Which parts of the repulsion open the window

Example 1: gallane with the three bonds at Ga in one plane, in 6-31G

Gallane (GaH₃, SMILES [GaH3]), with the three bonds at Ga in one plane. Its nuclei are fixed at these points, in Å:
Ga 0 0 0
H2 −0.783 0 −1.357
H3 −0.783 0 1.357
H4 1.567 0 0
We keep 6 electrons in 19 localized RHF/6-31G orbitals, and freeze 28 core electrons. Filled in Hartree–Fock: 1 = σ(Ga–H2), 2 = σ(Ga–H3), 3 = σ(Ga–H4). Empty: 4 = py(Ga), 5 = σ*(Ga–H2), 6 = σ*(Ga–H3), 7 = σ*(Ga–H4). Outer (empty, and beyond the valence shells): 8–16 = s, px, py, pz, dxy, dyz, dz², dxz, dx²−y² on Ga; 17 = s on H2; 18 = s on H3; 19 = s on H4.

H is the Hamiltonian in these orbitals, defined by its integrals rounded to doubles, and E₀ is its lowest singlet energy, in this finite basis and not the continuum. Energies are in millihartree, measured from the Hartree–Fock energy, rounded to −1924.61930 hartree. Hartree–Fock means the solution that our iterations reach, which need not be the lowest. Bounds are proved, rounding errors included, and other numbers are only computed. The bounds are rounded outwards, and the windows between them come from the printed numbers. A solve can stop short of its optimum, usually by under 0.1 millihartree, so two solves of the same program can differ slightly.

A lower bound L comes from a semidefinite program that writes H − L as a sum of squares, plus terms that vanish at this electron number and spin. The P, Q and G conditions supply the squares O†O in which O is a sum of terms a_p a_q (P), of terms a†_p a†_q (Q), or of terms a†_p a_q and a constant (G). The T2′ condition supplies (C + u)†(C + u) + (C + v)(C + v)†, whose three-body parts cancel. Here C is a sum of cubic terms a†_p a_q a_r, and u and v are sums of single annihilators. The T1 condition supplies C†C + CC† with C a sum of terms a_p a_q a_r. For a singlet, T1 and T2′ each split by the spin of C, into a doublet and a quartet part. The quartet part of T2′ has no u or v, so it is plain T2. The dual program minimizes the energy over one- and two-electron density matrices that give the vanishing terms a zero mean and no allowed square a negative one. No real state need have these relaxed density matrices. A square's mean is a quadratic form in its coefficients, so each condition says that this form's matrix has no negative eigenvalue. To write it, we normal-order the terms with respect to Hartree–Fock, and count distinct products of spin-orbital operators as orthonormal.

In the tables of lower bounds, each row adds its own conditions to P, Q and G. T2′ there means its doublet part. Some rows restrict the index triples pqr of C, but not u and v. Occupied means filled in Hartree–Fock, and outer orbitals are the empty ones beyond the valence shells. Before the bound comes the lowest eigenvalue of the added matrix at the relaxed density matrices of P, Q and G (in the last row, of T1 and the T2 quartet at those of T2′), in thousandths. A negative eigenvalue is a violation, and any above −0.05 is shown as 0. Upper bounds come from selected-CI trial states of up to about a million determinants. For each state we try two or more choices of orbitals and starting point, suggested by a rough solve with the whole T2′ doublet, and keep the most promising. The number in brackets after each upper bound is the state's second-order perturbation correction, which estimates how far the bound is from the truth, unless the search has missed a lower state. Where a second-order correction has too many terms to sum, we estimate it from a random sample of them.

Write H as its Hartree–Fock energy plus F + V, where F is the Fock operator and V the repulsion, both normal-ordered with respect to Hartree–Fock. Without V the lower bound would be exact: the orbital energies have a gap of 453, and for any chemical potential μ in that gap, F − μ(N̂ − N) is a sum of squares, where N̂ counts the electrons and N is their number. To see what makes it inexact we now alter H, and let E₀ be the lowest singlet energy of each altered Hamiltonian.

First we replace V by λV, to see how fast each window opens. Second order (MP2) gives E₀ ≈ −42.5 λ². From the second table on, the exponent is the power of λ that the window follows since the table before, wherever both windows exceed 0.02.

At λ = 0.4, second order gives −6.8, and E₀ ≤ −7.653 (0.00).
conditions | T2′ triples | lowest eigenvalue | E₀ ≥ | window
P, Q and G alone | 0 | – | −8.600 | 0.947
T2 quartet | – | −0.6 | −7.918 | 0.265
T2′ with a repeated index | 1045 | −0.6 | −8.255 | 0.602
T2′ in full | 6859 | −1.5 | −7.658 | 0.005
T2′, T1 and the T2 quartet | – | 0 | −7.657 | 0.004

At λ = 0.5, second order gives −10.6, and E₀ ≤ −12.365 (0.00).
conditions | T2′ triples | lowest eigenvalue | E₀ ≥ | window | exponent
P, Q and G alone | 0 | – | −13.944 | 1.579 | 2.3
T2 quartet | – | −1.0 | −12.809 | 0.444 | 2.3
T2′ with a repeated index | 1045 | −1.0 | −13.366 | 1.001 | 2.3
T2′ in full | 6859 | −2.5 | −12.374 | 0.009 | –
T2′, T1 and the T2 quartet | – | 0 | −12.374 | 0.009 | –

At λ = 0.75, second order gives −23.9, and E₀ ≤ −30.511 (0.00).
conditions | T2′ triples | lowest eigenvalue | E₀ ≥ | window | exponent
P, Q and G alone | 0 | – | −34.810 | 4.299 | 2.5
T2 quartet | – | −2.8 | −31.840 | 1.329 | 2.7
T2′ with a repeated index | 1045 | −2.9 | −33.264 | 2.753 | 2.5
T2′ in full | 6859 | −7.4 | −30.545 | 0.034 | –
T2′, T1 and the T2 quartet | – | 0 | −30.545 | 0.034 | –

At λ = 1, second order gives −42.5, and E₀ ≤ −60.441 (0.00).
conditions | T2′ triples | lowest eigenvalue | E₀ ≥ | window | exponent
P, Q and G alone | 0 | – | −70.231 | 9.790 | 2.9
T2 quartet | – | −6.6 | −64.046 | 3.605 | 3.5
T2′ with a repeated index | 1045 | −7.8 | −66.795 | 6.354 | 2.9
T2′ in full | 6859 | −18.2 | −60.607 | 0.166 | 5.5
T2′, T1 and the T2 quartet | – | 0 | −60.607 | 0.166 | 5.5

At λ = 1.3, second order gives −71.8, and E₀ ≤ −120.320 (0.00).
conditions | T2′ triples | lowest eigenvalue | E₀ ≥ | window | exponent
P, Q and G alone | 0 | – | −144.541 | 24.221 | 3.5
T2 quartet | – | −16.5 | −132.396 | 12.076 | 4.6
T2′ with a repeated index | 1045 | −22.8 | −136.418 | 16.098 | 3.5
T2′ in full | 6859 | −49.1 | −121.349 | 1.029 | 7.0
T2′, T1 and the T2 quartet | – | −0.3 | −121.349 | 1.029 | 7.0

Now we go back to the true F and V, but keep only some classes of V's terms. The class (pq|rs) holds the terms that move one electron from q to p and another from s to r, and their adjoints, where f is a filled orbital and e an empty one.
- (fe|fe): double excitations.
- (fe|ef): exchange between a hole and a particle.
- (ff|ee): attraction between a hole and a particle.
- (ff|ff): scattering of two holes.
- (ee|ee): scattering of two particles.
- (ff|fe): a hole making a particle–hole pair.
- (ee|fe): a particle making a particle–hole pair.
We start from the double excitations alone. Each round tries adding each other class, and keeps the addition that leaves the narrowest T2′ window. We never keep the attraction without both kinds of scattering, which balance it. Before each result we give the first-order change in energy, from the previous trial state. The count of electrons is for the new trial state.

Round 1.
added | first-order change | electrons in empty orbitals | E₀ ≤ | with P, Q and G, ≥ | window | lowest T2′ eigenvalue | with T2′, ≥ | window
nothing, so (fe|fe) alone | – | 0.043 | −42.06 (0.00) | −46.95 | 4.89 | −6.7 | −42.07 | 0.01
(fe|ef) | 5.3 | 0.034 | −37.45 (0.00) | −41.17 | 3.72 | −4.9 | −37.47 | 0.02
(ff|ee), (ff|ff) and (ee|ee) | −16.5 | 0.140 | −72.54 (0.00) | −88.24 | 15.70 | −32.9 | −72.95 | 0.41
(ff|ff) | 10.5 | 0.027 | −33.92 (0.00) | −35.09 | 1.17 | −1.3 | −33.98 | 0.06
(ee|ee) | 11.8 | 0.026 | −32.96 (0.00) | −34.05 | 1.09 | −1.3 | −33.02 | 0.06
(ff|fe) | 0.0 | 0.046 | −42.92 (0.00) | −48.74 | 5.82 | −7.2 | −42.97 | 0.05
(ee|fe) | 0.0 | 0.046 | −43.07 (0.00) | −48.79 | 5.72 | −7.2 | −43.11 | 0.04
We add (fe|ef).

Round 2.
added | first-order change | electrons in empty orbitals | E₀ ≤ | with P, Q and G, ≥ | window | lowest T2′ eigenvalue | with T2′, ≥ | window
(ff|ee), (ff|ff) and (ee|ee) | −12.8 | 0.088 | −58.72 (0.00) | −67.85 | 9.13 | −16.7 | −58.89 | 0.17
(ff|ff) | 8.3 | 0.022 | −30.86 (0.00) | −31.85 | 0.99 | −1.0 | −30.91 | 0.05
(ee|ee) | 9.4 | 0.022 | −30.03 (0.00) | −30.94 | 0.91 | −1.1 | −30.07 | 0.04
(ff|fe) | 0.0 | 0.036 | −38.00 (0.00) | −42.34 | 4.34 | −5.1 | −38.04 | 0.04
(ee|fe) | 0.0 | 0.035 | −38.12 (0.00) | −42.37 | 4.25 | −5.1 | −38.15 | 0.03
We add (ee|fe).

Round 3.
added | first-order change | electrons in empty orbitals | E₀ ≤ | with P, Q and G, ≥ | window | lowest T2′ eigenvalue | with T2′, ≥ | window
(ff|ee), (ff|ff) and (ee|ee) | −13.5 | 0.100 | −61.49 (0.00) | −73.20 | 11.71 | −19.5 | −61.83 | 0.34
(ff|ff) | 8.6 | 0.023 | −31.30 (0.00) | −32.43 | 1.13 | −1.1 | −31.35 | 0.05
(ee|ee) | 9.8 | 0.022 | −30.41 (0.00) | −31.45 | 1.04 | −1.1 | −30.46 | 0.05
(ff|fe) | 0.8 | 0.035 | −37.85 (0.00) | −41.77 | 3.92 | −5.1 | −37.89 | 0.04
We add (ff|fe).

Last, we sort V's terms by how local they are. Put each empty orbital with the filled orbital that it has the largest exchange integral with. That gives the domains {1, 4, 5, 8, 10, 11, 13–15, 17}, {2, 6, 18} and {3, 7, 9, 12, 16, 19}, each with one pair of electrons. We keep all of F. The only terms that the last row lacks are those that transfer two electrons between domains.
terms kept | first-order change | electrons in empty orbitals | E₀ ≤ | with P, Q and G, ≥ | window | lowest T2′ eigenvalue | with T2′, ≥ | window
all four indices in one domain | – | 0.067 | −44.39 (0.00) | −44.58 | 0.19 | −1.3 | −44.41 | 0.02
also those that leave each electron in its own domain | −0.1 | 0.070 | −45.67 (0.00) | −46.59 | 0.92 | −14.8 | −45.69 | 0.02
also those that swap electrons between two domains | 0.3 | 0.071 | −46.14 (0.00) | −47.69 | 1.55 | −4.6 | −46.17 | 0.03
also those that transfer one electron in all | −0.4 | 0.092 | −56.05 (0.00) | −62.55 | 6.50 | −13.1 | −56.18 | 0.13

Example 2: H₂ beside nitroxyl, 1.95 Å apart (singlet), in 6-31G

The definitions and methods carry over from above, with every symbol now referring to this example.

H₂ beside nitroxyl, stacked in parallel 1.95 Å apart (atoms 1 to 2 are the first one's). Its nuclei are fixed at these points, in Å:
H1 0 −0.388 −1.733
H2 0 0.388 −1.733
N −0.157 0.557 0.217
O 0.044 −0.627 0.217
H5 0.743 1.12 0.217
We keep 14 electrons in 22 localized RHF/6-31G orbitals, and freeze 4 core electrons. Filled in Hartree–Fock: 1 = σ(H1–H2), 2 = sp(N), 3 = σ(N–O), 4 = π(N–O), 5 = σ(N–H5), 6 = sp(O), 7 = p(O). Empty: 8 = σ*(H1–H2), 9 = σ*(N–O), 10 = π*(N–O), 11 = σ*(N–H5). Outer (empty, and beyond the valence shells): 12 = s on H1; 13 = s on H2; 14–17 = s, px, py, pz on N; 18–21 = s, px, py, pz on O; 22 = s on H5.

Energies are in millihartree, measured from the Hartree–Fock energy, rounded to −130.79804 hartree.

Write H as its Hartree–Fock energy plus F + V, where F is the Fock operator and V the repulsion, both normal-ordered with respect to Hartree–Fock. Without V the lower bound would be exact: the orbital energies have a gap of 486, and for any chemical potential μ in that gap, F − μ(N̂ − N) is a sum of squares, where N̂ counts the electrons and N is their number.

First we replace V by λV, to see how fast each window opens. Second order (MP2) gives E₀ ≈ −265.9 λ².

At λ = 0.2, second order gives −10.6, and E₀ ≤ −10.647 (0.00).
conditions | T2′ triples | lowest eigenvalue | E₀ ≥ | window
P, Q and G alone | 0 | – | −12.255 | 1.608
T1 | – | −0.3 | −11.673 | 1.026
T2 quartet | – | −0.2 | −11.345 | 0.698
T2′ with p occupied | 3388 | −0.6 | −11.052 | 0.405
T2′ in full | 10648 | −0.7 | −10.652 | 0.005
T2′, T1 and the T2 quartet | – | 0 | −10.652 | 0.005

At λ = 0.6, second order gives −95.7, and E₀ ≤ −98.119 (−0.03).
conditions | T2′ triples | lowest eigenvalue | E₀ ≥ | window | exponent
P, Q and G alone | 0 | – | −115.433 | 17.314 | 2.2
T1 | – | −2.6 | −109.379 | 11.260 | 2.2
T2 quartet | – | −2.4 | −107.124 | 9.005 | 2.3
T2′ with p occupied | 3388 | −6.5 | −104.700 | 6.581 | 2.5
T2′ in full | 10648 | −7.6 | −98.336 | 0.217 | –
T2′, T1 and the T2 quartet | – | 0 | −98.336 | 0.217 | –

At λ = 0.7, second order gives −130.3, and E₀ ≤ −134.938 (−0.07).
conditions | T2′ triples | lowest eigenvalue | E₀ ≥ | window | exponent
P, Q and G alone | 0 | – | −160.000 | 25.062 | 2.4
T1 | – | −3.8 | −151.477 | 16.539 | 2.5
T2 quartet | – | −3.5 | −148.623 | 13.685 | 2.7
T2′ with p occupied | 3388 | −9.4 | −145.412 | 10.474 | 3.0
T2′ in full | 10648 | −11.0 | −135.377 | 0.439 | 4.6
T2′, T1 and the T2 quartet | – | 0 | −135.377 | 0.439 | 4.6

At λ = 1, second order gives −265.9, and E₀ ≤ −287.879 (−0.48).
conditions | T2′ triples | lowest eigenvalue | E₀ ≥ | window | exponent
P, Q and G alone | 0 | – | −355.882 | 68.003 | 2.8
T1 | – | −10.6 | −334.733 | 46.854 | 2.9
T2 quartet | – | −10.0 | −330.782 | 42.903 | 3.2
T2′ with p occupied | 3388 | −26.5 | −324.545 | 36.666 | 3.5
T2′ in full | 10648 | −32.1 | −290.586 | 2.707 | 5.1
T2′, T1 and the T2 quartet | – | −0.3 | −290.585 | 2.706 | 5.1

At λ = 1.25, second order gives −415.5, and E₀ ≤ −520.446 (−9.6).
conditions | T2′ triples | lowest eigenvalue | E₀ ≥ | window | exponent
P, Q and G alone | 0 | – | −673.903 | 153.457 | 3.6
T1 | – | −22.3 | −633.389 | 112.943 | 3.9
T2 quartet | – | −24.5 | −632.250 | 111.804 | 4.3
T2′ with p occupied | 3388 | −56.4 | −628.217 | 107.771 | 4.8
T2′ in full | 10648 | −84.0 | −542.213 | 21.767 | 9.3
T2′, T1 and the T2 quartet | – | −4.5 | −539.746 | 19.300 | 8.8

Now we go back to the true F and V, but keep only some classes of V's terms.
We start from the double excitations alone.

Round 1.
added | first-order change | electrons in empty orbitals | E₀ ≤ | with P, Q and G, ≥ | window | lowest T2′ eigenvalue | with T2′, ≥ | window
nothing, so (fe|fe) alone | – | 0.195 | −263.95 (−0.16) | −309.25 | 45.30 | −15.5 | −264.26 | 0.31
(fe|ef) | 131.6 | 0.094 | −182.03 (−0.06) | −211.14 | 29.11 | −9.5 | −182.32 | 0.29
(ff|ee), (ff|ff) and (ee|ee) | −129.4 | 0.906 | −546.11 (−1.6) | −705.15 | 159.04 | −156.3 | −554.78 | 8.67
(ff|ff) | 69.1 | 0.121 | −212.61 (−0.06) | −226.77 | 14.16 | −3.1 | −214.46 | 1.85
(ee|ee) | 71.7 | 0.119 | −210.95 (−0.05) | −225.94 | 14.99 | −3.0 | −212.76 | 1.81
(ff|fe) | 0.0 | 0.239 | −284.75 (−0.53) | −367.25 | 82.50 | −39.5 | −287.48 | 2.73
(ee|fe) | 0.0 | 0.261 | −293.82 (−0.60) | −382.24 | 88.42 | −49.6 | −297.18 | 3.36
We add (fe|ef).

Round 2.
added | first-order change | electrons in empty orbitals | E₀ ≤ | with P, Q and G, ≥ | window | lowest T2′ eigenvalue | with T2′, ≥ | window
(ff|ee), (ff|ff) and (ee|ee) | −59.2 | 0.246 | −276.45 (−0.19) | −336.91 | 60.46 | −26.7 | −278.49 | 2.04
(ff|ff) | 33.2 | 0.065 | −155.35 (−0.02) | −164.73 | 9.38 | −2.1 | −155.99 | 0.64
(ee|ee) | 33.8 | 0.065 | −154.73 (−0.02) | −164.97 | 10.24 | −2.2 | −155.36 | 0.63
(ff|fe) | 0.0 | 0.104 | −188.77 (−0.13) | −231.02 | 42.25 | −13.8 | −189.66 | 0.89
(ee|fe) | 0.0 | 0.107 | −191.04 (−0.13) | −233.69 | 42.65 | −15.1 | −191.91 | 0.87
We add (ee|ee).

Last, we sort V's terms by how local they are. Put each empty orbital with the filled orbital that it has the largest exchange integral with. That gives the domains {1, 8, 12, 13}, {2, 14–16}, {3, 9}, {4, 10, 17, 21}, {5, 11, 22}, {6, 18, 20} and {7, 19}, each with one pair of electrons.
terms kept | first-order change | electrons in empty orbitals | E₀ ≤ | with P, Q and G, ≥ | window | lowest T2′ eigenvalue | with T2′, ≥ | window
all four indices in one domain | – | 0.221 | −139.11 (0.00) | −140.13 | 1.02 | −8.2 | −139.15 | 0.04
also those that leave each electron in its own domain | −1.0 | 1.162 | −238.54 (−0.11) | −263.78 | 25.24 | −32.2 | −240.16 | 1.62
also those that swap electrons between two domains | 75.5 | 0.257 | −229.67 (−0.02) | −258.08 | 28.41 | −22.6 | −230.44 | 0.77
also those that transfer one electron in all | 1.5 | 0.269 | −269.68 (−0.26) | −327.66 | 57.98 | −33.8 | −271.50 | 1.82